Ground state of 5 particles with the Coulomb repulsion 1/r in a 3D harmonic trap

5 identical classical particles move in 3 dimensions, each with the energy U = ρ²/2 at distance ρ from the centre. Each of the 10 pairs adds v = 1/r, with r the straight-line distance. Enclose the lowest energy E₀ over all configurations.

Bounds are rounded outwards (lower ones down, upper ones up). Gaps come from the printed bounds.

The tangent in r² at r = 1.71 gives v ≥ 0.87719 − 0.099996r² (rounded outwards). As Σ_pairs r² ≤ 5 Σρ², each particle is left with U − 0.49998ρ² ≥ 0, and E₀ ≥ 8.771.

The best of 600 numerical descents (point group D3h), with its particles grouped by ρ, and with distances and energies from the unrounded positions:
particles | ρ | nearest r | ΣU | Σv within
5 | 1.08 to 1.1 | 1.545 | 2.97001 | 5.94002
The total, verified and rounded up, gives E₀ ≤ 8.911.

Let K(x, x′) = Σ_m K_m(ρ, ρ′) P_m(cos γ), with Legendre polynomials of the angle γ at the centre. If each K_m is a positive semidefinite form in a few functions of ρ, then Σ_ij K, with i = j included, is a sum of squares. Subtracting it and sharing the one-body terms among the pairs gives E₀ ≥ 10 min [v − 2K(x, x′) + W(x) + W(x′)] with W = [U − K(x, x)]/4. With functions adapted to the trial configuration above, a semidefinite program picks K at sampled positions, and the minimum is then bounded rigorously on small cells, and far out by the growth of U. Its dual, the relaxed optimum, is a pair distribution that no configuration need have. The table gives its (uncertified) particle count and mean ρ. Gaps are relative to 5a|v′(a)| = 3.25, with a = 1.54 the median nearest distance.
functions for m = 0, 1, … | relaxed optimum | lower bound | gap | seconds
2 1 | 5 at 1.08 | 8.771 | 4.3% | 6.3
3 2 1 | 5 at 1.09 | 8.879 | 0.98% | 6.9
4 2 2 1 | 5 at 1.09 | 8.879 | 0.98% | 6.7
4 3 2 1 1 1 | 5 at 1.09 | 8.881 | 0.92% | 6.2
5 3 3 2 2 1 1 0 1 | 5 at 1.09 | 8.881 | 0.92% | 5.6

A harmonic costs nothing on a thin shell where its own sum vanishes. On the trial's largest row, the unrounded angles give Σ_ij P_m(cos γ) = 0, 0.25, 5.62, 9.77, 2.46, 5.19, 1.66, 9.84 for m = 1 to 8. Of the best kernel's gap of 0.030 (with shares from unrounded values), 43% is the trial's Σ_ij K, led by m = 2 (31%) and m = 5 (12%). Passing from sampled positions to whole cells loses 1%, and the rest is pairs above the minimum.

In all, 8.881 ≤ E₀ ≤ 8.911, a gap of 0.92% against the tangent's 4.3%.